One electron on the bare nuclei of C₂H₄O (SMILES C=CO)

The 7 nuclei of C₂H₄O are fixed by this idealized Z-matrix, in bohr and degrees:
C1
C2 C1 2.5
O3 C2 2.6 C1 124
H4 C1 2.05 C2 122 O3 0
H5 C1 2.05 C2 120 O3 180
H6 C2 2.05 C1 124 H4 180
H7 O3 1.85 C2 109 C1 0
One nonrelativistic electron in ℝ³ has H = −½Δ − Σ Zᵢ/rᵢ in atomic units. We enclose the deepest levels of this ion, C₂H₄O²³⁺.

Bounds are rounded outwards (lower ones down, upper ones up). Percentages come from the printed numbers.

Near a nucleus Z, the other 6 attract by Φ + U₁ + U₂ + …, where the multipole Uₗ has the angular mean square (Mₗrˡ)²/(2l+1), so M₁ is the field. Its 1s level should be near e = −Z²/2 − Φ. Distances are shown rounded, but all sums use them unrounded.
C1: Φ = 6/2.5 + 8/4.50 + 2×1/2.05 + 1/4.02 + 1/4.61 ≈ 5.618, so e ≈ −23.618. The fields, 0.96 from C2, 0.39 from O3, 0.24 from H4, 0.24 from H5 and 2 more, combine to M₁ = 1.16; M₂ = 0.467 and M₃ = 0.224.
C2: Φ = 6/2.5 + 8/2.6 + 1/3.99 + 1/3.95 + 1/2.05 + 1/3.65 ≈ 6.743, so e ≈ −24.743. The fields, 1.2 from O3, 0.96 from C1, 0.24 from H6, 0.075 from H7 and 2 more, combine to M₁ = 0.899; M₂ = 0.593 and M₃ = 0.311.
O3: Φ = 6/4.50 + 6/2.6 + 1/5.06 + 1/6.34 + 1/3.87 + 1/1.85 ≈ 4.795, so e ≈ −36.795. The fields, 0.89 from C2, 0.30 from C1, 0.29 from H7, 0.067 from H6 and 2 more, combine to M₁ = 1.23; M₂ = 0.378 and M₃ = 0.188.

Cutting space into disjoint balls and their exterior, with Neumann conditions, lowers every level. For a nucleus alone in a ball of radius d, the slopes of hydrogen's regular s and p solutions at Zd give floors, in units of Z²: O (d = 1.1) has its first two levels above −0.501×64 and −0.151×64; C (d = 0.9) has its first two levels above −0.504×36 and −0.183×36; H (d = 0.6) has no level under −2.557. In O3's ball the others attract by at most Σ Z/(distance − 1.1) ≈ 6/3.40 + 6/1.5 + 1/3.96 + 1/5.24 + 1/2.77 + 1/0.75, which rounds up to 8.0. The exterior's potential is harmonic, so it is lowest on some ball's surface. For each ball, here are that attraction, the floors under its first two levels, and the floor under the potential on its surface.
ball | others | first | second | surface
C1 | 8.3 | −26.5 | −14.9 | −15.0
C2 | 10.4 | −28.6 | −17.0 | −17.1
O3 | 8.0 | −40.1 | −17.7 | −15.3
H7 (the worst H) | 10.6 | −13.2 | – | −12.3
So at most 3 levels lie under ρ = −17.7, set by O3's second level, and the ground energy is at least −40.1, against −288 for the united atom.

With that count, Temple's lower bound lies about σ²/(−17.7 − e) under the energy of a trial function with variance σ². A plain 1s has σ² ≈ M₁²/Z² + 9M₂²/2Z⁴ + 45M₃²/Z⁶. The factor 1 + Σ Uₗ(1/(lZ²) + r/((l+1)Z)), over l ≤ L, cancels those multipoles and gains about 9M₁²/4Z⁴ + 15M₂²/2Z⁶ + 525M₃²/8Z⁸.
C1: σ² ≈ 1.16²/36 + 0.467²/288 + 0.224²/1037 ≈ 0.038, and with every remainder bounded it is at most 0.039, costing 0.039/5.92 = 0.0066. Polarizing gains 0.0023 + 3.5×10⁻⁵ + 2.0×10⁻⁶, and leaves σ² ≤ 0.0012, 0.00015, 7.4×10⁻⁵ for L = 1, 2, 3.
C2: σ² ≈ 0.899²/36 + 0.593²/288 + 0.311²/1037 ≈ 0.024, and with every remainder bounded it is at most 0.025, costing 0.025/7.04 = 0.0036. Polarizing gains 0.0014 + 5.7×10⁻⁵ + 3.8×10⁻⁶, and leaves σ² ≤ 0.0015, 0.00016, 3.5×10⁻⁵ for L = 1, 2, 3.
O3: σ² ≈ 1.23²/64 + 0.378²/910 + 0.188²/5825 ≈ 0.024, and with every remainder bounded it is at most 0.025, costing 0.025/19.1 = 0.0013. Polarizing gains 0.00083 + 4.1×10⁻⁶ + 1.4×10⁻⁷, and leaves σ² ≤ 0.00020, 1.4×10⁻⁵, 6.3×10⁻⁶ for L = 1, 2, 3.

Lehmann's method treats the 3 functions together: if (H−λ)(H−ρ) is negative on the span of m of them, m levels lie between λ and ρ. Terms between sites are bounded by Cauchy–Schwarz. This and Ritz's upper bounds take 0.3 s of interval arithmetic. The table has each level's enclosure without polarization, its widths before rounding as L grows, and the best enclosure.
level | near | L=0 | widths at L=1, 2, 3 | best | width/Φ
1 | O3 | [−36.7959, −36.7945] | 1×10⁻⁵, 7×10⁻⁷, 3×10⁻⁷ | [−36.7953862, −36.7953858] | 8×10⁻⁶%
2 | C2 | [−24.7465, −24.7430] | 0.0002, 2×10⁻⁵, 6×10⁻⁶ | [−24.744533, −24.744526] | 0.0001%
3 | C1 | [−23.6241, −23.6175] | 0.0002, 3×10⁻⁵, 1×10⁻⁵ | [−23.61993, −23.61991] | 0.0004%

The C levels spread over at least 1.12, from C2 up to C1. To more digits C1's e is in [−23.6175096, −23.6175095], so level 3 lies between 0.00240 and 0.00243 below it. The balls' −40.1 was 9.0% too low.